A ladder of bounds on the lowest ¹A₁, ³A₁ and ³B₂ levels of BeH₂⁴⁺ (isosceles triangle with apex angle 120°, R = 2 bohr)

Two electrons move in the continuum around fixed nuclei: H(1) and H(2) are each a distance R from Be, at an angle of 120°, where R = 2. In atomic units Ĥ = h₁ + h₂ + 1/r₁₂, with h = −∇²/2 − 1/r_H(1) − 4/r_Be − 1/r_H(2). Energies omit the nuclear repulsion, 2·4/2 + 1/3.464 ≈ 4.289. The point group is C2v, with H(1) at (0, 1.73, −0.67), Be at (0, 0, 0.33) and H(2) at (0, −1.73, −0.67). In each of the sectors ¹A₁ (totally symmetric), ³A₁ and ³B₂ (transforming like y), the levels are E₀ ≤ E₁ ≤ …, with each multiplet counted once. Enclose E₀.

Bounds are rounded outwards (lower ones and ρ down, upper ones up). Percentage gaps come from the printed numbers.

The simplest bound unites the centres. With the hydrogen-like g_A = −∇²/2 − 6/r_A, h = (1/6)g_H(1) + (2/3)g_Be + (1/6)g_H(2), so dropping the repulsion and filling each g's shells gives at least −36 for singlets (1s²) and −22.5 for triplets (1s 2s). The states of h below −1.37 are counted by the eigenvalues above 1 of its Birman–Schwinger kernel. Expanding that in 1518 Sturmians, with a bound on the rest, shows that eigenvalue number 15 is at most 0.943, so there are only 14: 7×a₁ + 3×b₂ + 3×b₁ + a₂. Gaussian orbitals |i⟩ approximate those, and 4×b₂ + 7×a₁ + 3×b₁ + a₂ more, marked °, allow for correlation. Bounds on their residuals prove h ≥ Σ eᵢ|i⟩⟨i| − 1.37(1 − P), where P projects on all 29. These are the main ones used below, with their radius about the centre of charge, their mean inverse distance from each kind of centre (which shows where they sit) and their e:

orbital | √⟨r²⟩ | ⟨1/r_H(1)⟩ | ⟨1/r_Be⟩ | e
1a₁ | 0.544 | 0.50 | 4.00 | −9.003
2a₁ | 1.40 | 0.65 | 0.96 | −3.204
1b₂ | 1.43 | 0.64 | 0.93 | −3.165
3a₁ | 1.6 | 0.43 | 1.04 | −2.822
2b₂ | 2.1 | 0.71 | 0.66 | −2.098
4a₁ | 2.1 | 0.71 | 0.64 | −2.034
5a₁ | 2.3 | 0.47 | 0.56 | −1.757
3b₂ | 2.7 | 0.41 | 0.52 | −1.625
4b₂° | 2.4 | 0.87 | 0.62 | −0.953

¹A₁ has 14·15/2 (a₁⊗a₁) + 7·8/2 (b₂⊗b₂) + 6·7/2 (b₁⊗b₁) + 2·3/2 (a₂⊗a₂) = 157 configurations. ³A₁ has 14·13/2 (a₁⊗a₁) + 7·6/2 (b₂⊗b₂) + 6·5/2 (b₁⊗b₁) + 2·1/2 (a₂⊗a₂) = 128 configurations. ³B₂ has 14·7 (a₁⊗b₂) + 6·2 (b₁⊗a₂) = 110 configurations. Without repulsion a configuration has its bare energy, the sum of its e. A state with an electron outside P is only known to lie above −9.003 − 1.37 = −10.373, a ceiling on every bound from these orbitals. Bazley's projection restores part of the repulsion: by Cauchy–Schwarz, 1/r₁₂ is at least the operator that is (Q r₁₂ Q)⁻¹ on a set Q of configurations and 0 elsewhere, so that replacement lowers every level.

Alone in Q, a configuration is lifted by 1/⟨r₁₂⟩, which is less than its true ⟨1/r₁₂⟩, while the others stay at their bare energies. The lowest few are:

sector | configuration | bare | ⟨r₁₂⟩ | bare + 1/⟨r₁₂⟩ | ⟨1/r₁₂⟩
¹A₁ | (1a₁)² | −9.003 − 9.003 = −18.006 | 0.5469 | −16.18 | 2.50
¹A₁ | 1a₁ 2a₁ | −9.003 − 3.204 = −12.207 | 1.461 | −11.52 | 0.939
¹A₁ | 1a₁ 3a₁ | −9.003 − 2.822 = −11.825 | 1.333 | −11.07 | 1.03
¹A₁ | 1a₁ 4a₁ | −9.003 − 2.034 = −11.037 | 2.096 | −10.56 | 0.620
³A₁ | 1a₁ 2a₁ | −9.003 − 3.204 = −12.207 | 1.500 | −11.54 | 0.793
³A₁ | 1a₁ 3a₁ | −9.003 − 2.822 = −11.825 | 1.385 | −11.10 | 0.868
³A₁ | 1a₁ 4a₁ | −9.003 − 2.034 = −11.037 | 2.104 | −10.56 | 0.569
³A₁ | 1a₁ 5a₁ | −9.003 − 1.757 = −10.760 | 2.371 | −10.34 | 0.524
³B₂ | 1a₁ 1b₂ | −9.003 − 3.165 = −12.168 | 1.426 | −11.47 | 0.850
³B₂ | 1a₁ 2b₂ | −9.003 − 2.098 = −11.101 | 2.044 | −10.61 | 0.621
³B₂ | 1a₁ 3b₂ | −9.003 − 1.625 = −10.628 | 2.493 | −10.23 | 0.498
³B₂ | 1a₁ 4b₂° | −9.003 − 0.953 = −9.956 | 2.324 | −9.53 | 0.585

With Q made of all configurations of the lowest orbitals (12 s in all), each sector's first two levels are bounded as follows:

orbitals | size of Q in ¹A₁ | E₀ ≥ | E₁ ≥ | size of Q in ³A₁ | E₀ ≥ | E₁ ≥ | size of Q in ³B₂ | E₀ ≥ | E₁ ≥
1 | 1 | −16.178 | −12.207 | 0 | −12.207 | −11.825 | 0 | −12.168 | −11.101
2 | 3 | −16.150 | −11.825 | 1 | −11.825 | −11.541 | 0 | −12.168 | −11.101
3 | 4 | −16.149 | −11.825 | 1 | −11.825 | −11.541 | 2 | −11.465 | −11.101
4 | 5 | −16.147 | −11.825 | 1 | −11.825 | −11.541 | 2 | −11.465 | −11.101
6 | 10 | −16.125 | −11.502 | 4 | −11.541 | −11.089 | 6 | −11.446 | −10.628
9 | 20 | −16.110 | −11.477 | 11 | −11.522 | −11.084 | 11 | −11.445 | −10.628
14 | 41 | −16.099 | −11.468 | 27 | −11.515 | −11.064 | 24 | −11.431 | −10.560
21 | 92 | −16.044 | −11.441 | 71 | −11.496 | −11.038 | 59 | −11.416 | −10.530
29 | 157 | −15.813 | −11.401 | 128 | −11.479 | −11.012 | 110 | −11.397 | −10.503

For a normalized ψ of K symmetrized correlated Gaussians, λ = ⟨Ĥ⟩ is an upper bound and r = (Ĥ − λ)ψ is the residual. If λ < ρ ≤ E₁, then (Ĥ − E₀)(Ĥ − ρ) ≥ 0, which gives Temple's E₀ ≥ λ − ‖r‖²/(ρ − λ). Even with half its kinetic energy, h is certified to stay above −18.5. So with T the electrons' kinetic energy and any s > 0, Ĥ + c ≥ (T + s)/2 for c = 37 + s/2. Dividing the product by Ĥ + c discounts the residual's short wavelengths, and gives the weighted bound E₀ ≥ λ − μ(ρ + c)/(ρ − λ) for a certified μ ≥ 2⟨r|(T + s)⁻¹|r⟩. Both norms are rounded up far enough to cover the rounding of λ.

¹A₁ has ρ = −11.401, s = 10 and c = 42:

K | λ | ‖r‖² | μ | Temple's bound | weighted bound | seconds
2 | −15.320 | 119 | 0.709 | −45.7 | −20.856 | 0.04
4 | −15.580 | 74.9 | 0.175 | −33.6 | −16.862 | 0.09
8 | −15.648 | 39.5 | 0.0230 | −24.95 | −15.814 | 0.2
16 | −15.6566 | 12.5 | 0.00205 | −18.60 | −15.6714 | 0.3
32 | −15.65743 | 4.61 | 0.000171 | −16.75 | −15.65866 | 1.0
64 | −15.6574942 | 1.65 | 6.91×10⁻⁶ | −16.046 | −15.6575439 | 3.0
128 | −15.65749648 | 1.14 | 8.84×10⁻⁷ | −15.926 | −15.65750284 | 10

In the last row ρ − λ = 4.25649648, so the weighted bound subtracts 8.84×10⁻⁷·30.599/4.25649648 ≤ 0.00000636.

³A₁ has ρ = −11.012, s = 10 and c = 42:

K | λ | ‖r‖² | μ | Temple's bound | weighted bound | seconds
4 | −11.388 | 36.2 | 0.0668 | −107.7 | −16.894 | 0.1
8 | −11.440 | 25.2 | 0.0422 | −70.4 | −14.496 | 0.3
16 | −11.466 | 14.7 | 0.0117 | −43.9 | −12.265 | 0.6
32 | −11.4717 | 9.72 | 0.00183 | −32.7 | −11.5951 | 1.7
64 | −11.4725 | 2.57 | 0.000165 | −17.06 | −11.4837 | 4.7
128 | −11.47260 | 1.44 | 1.53×10⁻⁵ | −14.60 | −11.47363 | 15
256 | −11.472608 | 1.08 | 4.12×10⁻⁶ | −13.82 | −11.472886 | 45

In the last row ρ − λ = 0.460608, so the weighted bound subtracts 4.12×10⁻⁶·30.988/0.460608 ≤ 0.000278.

³B₂ has ρ = −10.503, s = 10 and c = 42:

K | λ | ‖r‖² | μ | Temple's bound | weighted bound | seconds
2 | −11.049 | 73.0 | 0.546 | −144.8 | −42.546 | 0.08
4 | −11.277 | 52.2 | 0.164 | −78.8 | −17.951 | 0.1
8 | −11.362 | 26.0 | 0.0408 | −41.7 | −12.859 | 0.3
16 | −11.384 | 15.2 | 0.00837 | −28.7 | −11.684 | 0.6
32 | −11.3886 | 7.34 | 0.00110 | −19.68 | −11.4278 | 1.4
64 | −11.38910 | 2.41 | 8.29×10⁻⁵ | −14.11 | −11.39205 | 3.5
128 | −11.389130 | 1.42 | 1.36×10⁻⁵ | −13.00 | −11.389614 | 11

In the last row ρ − λ = 0.886130, so the weighted bound subtracts 1.36×10⁻⁵·31.497/0.886130 ≤ 0.000484.

Here are the lower bounds together. In brackets is each one's gap to the best upper bound, relative to the ionization energy (the ion's ground energy, from a separate trial function, less this level's upper bound: −9.001 + 15.657 = 6.656 for ¹A₁, −9.001 + 11.472 = 2.471 for ³A₁, −9.001 + 11.389 = 2.388 for ³B₂).

method | ¹A₁ | ³A₁ | ³B₂
united centres | −36 (306%) | −22.5 (446%) | −22.5 (465%)
bare | −18.006 (35%) | −12.207 (30%) | −12.168 (33%)
Bazley, one configuration | −16.178 (7.8%) | −11.825 (14%) | −11.467 (3.3%)
Bazley, 29 orbitals | −15.813 (2.3%) | −11.479 (0.26%) | −11.397 (0.33%)
Temple | −15.926 (4.0%) | −13.82 (95%) | −13.00 (67%)
weighted | −15.65750284 (0.000096%) | −11.472886 (0.011%) | −11.389614 (0.020%)
E₀ ∈ | [−15.65750284, −15.65749648] | [−11.472886, −11.472608] | [−11.389614, −11.389130]

³A₁ − ¹A₁ is in [4.18461048, 4.18489484], and the first row whose bound on ³A₁ proves that order is "bare". ³B₂ − ¹A₁ is in [4.26788248, 4.26837284], and the first row whose bound on ³B₂ proves that order is "bare". Adding at least 4.288 for the centres puts ¹A₁ above −11.370, at least 2.227 above separated ground-state Be²⁺ + H⁺ + H⁺ (at most −(4 − 5/16)² ≤ −13.597, by a screened 1s² trial function). Adding at least 4.288 for the centres puts ³A₁ above −7.185, at least 1.315 above separated ground-state Be³⁺ + H + H⁺ (−8 − 1/2 = −8.5). The lowest triplet is ³A₁, as the same methods give ³B₂ ≥ −11.389614, ³B₁ ≥ −11.072 and at least −10.373 in every other sector. The last trial functions have these means, which are not bounds (Σ runs over the electrons, and equivalent centres are averaged):

state | kinetic energy | r₁₂ | 1/r₁₂ | Σ1/r_H(1) | Σ1/r_Be
¹A₁ | 13.649 | 0.619 | 2.190 | 1.002 | 7.373
³A₁ | 9.378 | 1.73 | 0.676 | 1.183 | 4.790
³B₂ | 9.224 | 1.69 | 0.704 | 1.204 | 4.727